Charge transfer with five strictly correlated electrons on 11 sites of a honeycomb lattice

A finite lattice model has five electrons, at most two per site. Along two unit vectors at 60°, the sites are A (3,0), B (3,1), C (4,1), D (1,2), E (2,2), F (4,2), G (0,3), H (3,3), J (0,4), K (1,4), L (3,4):

     A
      B C
   D E   F
  G     H
   J K   L

The Coulomb pair energy 60/r is rounded to w = 60, 35, 30, 23, 20, 17, 17, 15 at squared distances r² = 1, 3, 4, 7, 9, 12, 13, 16. A pair on one site has w = 90. For 0 ≤ x ≤ 0.8 the mean occupations are ρ = A 0.8 − x, B 0.4, C x, D 0.6, E 0.6, F 0.4, G 0.4, H x, J 0.6, K 0.9 − x, L 0.3. A plan is a mixture of configurations (lists of occupied sites) with these means, and V(x) is the least mean repulsion of any plan.

The pair energies are
   A  B  C  D  E  F  G  H  J  K  L
A 90 60 35 30 35 23 20 20 17 17 15
B    90 60 35 60 35 23 30 20 23 20
C       90 23 35 60 17 35 17 20 23
D          90 60 20 60 23 35 30 17
E             90 30 35 35 30 35 23
F                90 17 60 17 23 35
G                   90 20 60 35 17
H                      90 23 35 60
J                         90 60 20
K                            90 30
L                               90

Lower bounds. For a potential u on the sites, let c be the least of repulsion minus summed u over the 2277 configurations. Averaging over a plan gives V(x) ≥ c + Σ u_i ρ_i(x), a line of slope u_C + u_H − u_A − u_K. Each u below is optimal at the stated x, and a configuration that attains c is in brackets.
1. At x = 0, u = (37, 65, 22, 70, 87, 8, 40, 24, 57, 67, 0) has c = 327 − 296 = 31 (ABDJK) and Σuρ = 263.5 − 58x, so V ≥ 294.5 − 58x.
2. At x = 0.8, u = (0, 43, 52, 34, 58, 49, 25, 57, 20, 15, 13) has c = 258 − 163 = 95 (ACDHJ) and Σuρ = 131.4 + 94x, so V ≥ 226.4 + 94x.
3. Lines 1 and 2 cross at x ≈ 0.45, where u = (15, 58, 30, 49, 73, 16, 40, 33, 48, 43, 0) has c = 258 − 175 = 83 (ACDHJ) and Σuρ = 198.3 + 5x, so V ≥ 281.3 + 5x.
4. Lines 1 and 3 cross at x ≈ 0.21, where u = (23, 59, 24, 56, 74, 10, 26, 26, 36, 44, 0) has c = 293 − 200 = 93 (ABDHJ) and Σuρ = 195.6 − 17x, so V ≥ 288.6 − 17x.
5. Lines 2 and 3 cross at x ≈ 0.62, where u = (15, 58, 52, 49, 73, 49, 40, 44, 35, 30, 0) has c = 258 − 195 = 63 (ACDHJ) and Σuρ = 192 + 51x, so V ≥ 255 + 51x.
6. Lines 1 and 4 cross at x ≈ 0.14, where u = (37, 65, 22, 61, 78, 8, 33, 24, 50, 58, 0) has c = 293 − 237 = 56 (ABDHJ) and Σuρ = 237.6 − 49x, so V ≥ 293.6 − 49x.
7. Lines 3 and 4 cross at x ≈ 0.33, where u = (22, 65, 30, 56, 80, 16, 41, 33, 49, 43, 0) has c = 293 − 225 = 68 (ABDHJ) and Σuρ = 216.1 − 2x, so V ≥ 284.1 − 2x.
8. Lines 3 and 5 cross at x ≈ 0.57, where u = (15, 58, 30, 49, 73, 16, 30, 33, 25, 30, 0) has c = 258 − 152 = 106 (ACDHJ) and Σuρ = 168.8 + 18x, so V ≥ 274.8 + 18x.
9. Lines 2 and 5 cross at x ≈ 0.67, where u = (0, 43, 52, 34, 58, 49, 25, 44, 20, 15, 0) has c = 258 − 150 = 108 (ACDHJ) and Σuρ = 127.5 + 81x, so V ≥ 235.5 + 81x.
10. Lines 4 and 6 cross at x ≈ 0.16, where u = (23, 59, 22, 54, 72, 8, 26, 24, 36, 44, 0) has c = 293 − 196 = 97 (ABDHJ) and Σuρ = 192.4 − 21x, so V ≥ 289.4 − 21x.

Upper bounds. At both ends, and wherever the highest line changes, a plan attains it:
x = 0: 0.2 ABDJK + 0.2 AEFGK + 0.2 AEGKL + 0.2 BDFJK + 0.1 ADEJK + 0.1 ADEJL costs 0.2·327 + 0.2·270 + 0.2·262 + 0.2·298 + 0.1·349 + 0.1·282 = 294.5.
Lines 1 and 6, x = 0.9/9 = 0.1: 0.2 ADEJL + 0.2 AEFGK + 0.2 BDFJK + 0.1 ABDJK + 0.1 ACEGK + 0.1 AEGKL + 0.1 BDHJK costs 0.2·282 + 0.2·270 + 0.2·298 + 0.1·327 + 0.1·284 + 0.1·262 + 0.1·314 = 288.7.
Lines 6 and 10, x = 4.2/28 = 0.15: 0.25 BDFJK + 0.2 ADEJL + 0.15 ACEGK + 0.15 AEFGK + 0.1 AEGKL + 0.1 BDHJK + 0.05 ABDHJ costs 0.25·298 + 0.2·282 + 0.15·284 + 0.15·270 + 0.1·262 + 0.1·314 + 0.05·293 = 286.25.
Lines 10 and 4, x = 0.8/4 = 0.2: 0.2 ACEGK + 0.2 ADEJL + 0.2 AEFGK + 0.2 BDHJK + 0.1 BDFJK + 0.1 BDFJL costs 0.2·284 + 0.2·282 + 0.2·270 + 0.2·314 + 0.1·298 + 0.1·254 = 285.2.
Lines 4 and 7, x = 4.5/15 = 0.3: 0.2 ACEGK + 0.2 AEFGK + 0.2 BDFJL + 0.2 BDHJK + 0.1 ADEHJ + 0.1 CDEJL costs 0.2·284 + 0.2·270 + 0.2·254 + 0.2·314 + 0.1·308 + 0.1·283 = 283.5.
Lines 7 and 3, x = 2.8/7 = 0.4: 0.3 BDFJL + 0.2 ACEGK + 0.2 CDEHJ + 0.1 AEFGK + 0.1 AEGHK + 0.1 BDHJK costs 0.3·254 + 0.2·284 + 0.2·316 + 0.1·270 + 0.1·287 + 0.1·314 = 283.3.
Lines 3 and 8, x = 6.5/13 = 0.5: 0.3 BDFJL + 0.2 CDEHJ + 0.1 ACEGK + 0.1 AEFGK + 0.1 AEGHK + 0.1 BCDHJ + 0.1 CEGHK costs 0.3·254 + 0.2·316 + 0.1·284 + 0.1·270 + 0.1·287 + 0.1·301 + 0.1·302 = 283.8.
Lines 8 and 5, x = 19.8/33 = 0.6: 0.3 BDFJL + 0.2 CDEHJ + 0.2 CEGHK + 0.1 ACEGH + 0.1 AEFGK + 0.1 BCDHJ costs 0.3·254 + 0.2·316 + 0.2·302 + 0.1·287 + 0.1·270 + 0.1·301 = 285.6.
Lines 5 and 9, x = 19.5/30 = 0.65: 0.3 BDFJL + 0.2 CDEHJ + 0.2 CEGHK + 0.15 ACEGH + 0.05 BCDHJ + 0.05 BDFHJ + 0.05 CEFGK costs 0.3·254 + 0.2·316 + 0.2·302 + 0.15·287 + 0.05·301 + 0.05·298 + 0.05·307 = 288.15.
Lines 9 and 2, x = 9.1/13 = 0.7: 0.2 BDFJL + 0.2 CDEHJ + 0.2 CEGHK + 0.1 ACEGH + 0.1 BCDHJ + 0.1 BDFHJ + 0.1 CEFGL costs 0.2·254 + 0.2·316 + 0.2·302 + 0.1·287 + 0.1·301 + 0.1·298 + 0.1·292 = 292.2.
x = 0.8: 0.2 BCDHJ + 0.2 BDFHJ + 0.2 CDEHJ + 0.2 CEFGL + 0.1 CEGHK + 0.1 CEGHL costs 0.2·301 + 0.2·298 + 0.2·316 + 0.2·292 + 0.1·302 + 0.1·300 = 301.6.
Mixing neighbouring plans attains it in between, so V is exact throughout. Its greatest sag below its end-to-end chord is 15.14, and relative to that the largest gap was 99.24% with 2 lines, 18% with 3, 14% with 4, 6.2% with 5 to 7, 3.0% with 8 and 1.2% with 9.

At a kink two potentials are optimal, so their difference stops a combination of counts n from fluctuating:
x | slope | in every optimal plan
0.1 | −58 → −49 | 9n(DEK) + 7n(GJ) = 25
0.15 | −49 → −21 | 14n(AJK) + 7n(DG) + 6n(BE) = 41, and also n(AJK) = 2
0.2 | −21 → −17 | n(CDEFH) = 2
0.3 | −17 → −2 | 9n(G) + 7n(J) + n(H) − 6n(DL) − 7n(AK) = −5, and also n(GHL) = 1
0.4 | −2 → 5 | 7n(ABDE) + n(GJ) = 15
0.5 | 5 → 18 | 23n(J) + 13n(K) + 10n(G) = 23, and also n(JK) = 1
0.6 | 18 → 51 | 33n(F) + 22n(C) + 11n(H) + 10n(GJ) = 43, and also n(CF) = 1
0.65 | 51 → 81 | n(CFHL) = 2
0.7 | 81 → 94 | n(HL) = 1
For any bias b between 18 and 51, V(x) − bx is least at x = 0.6.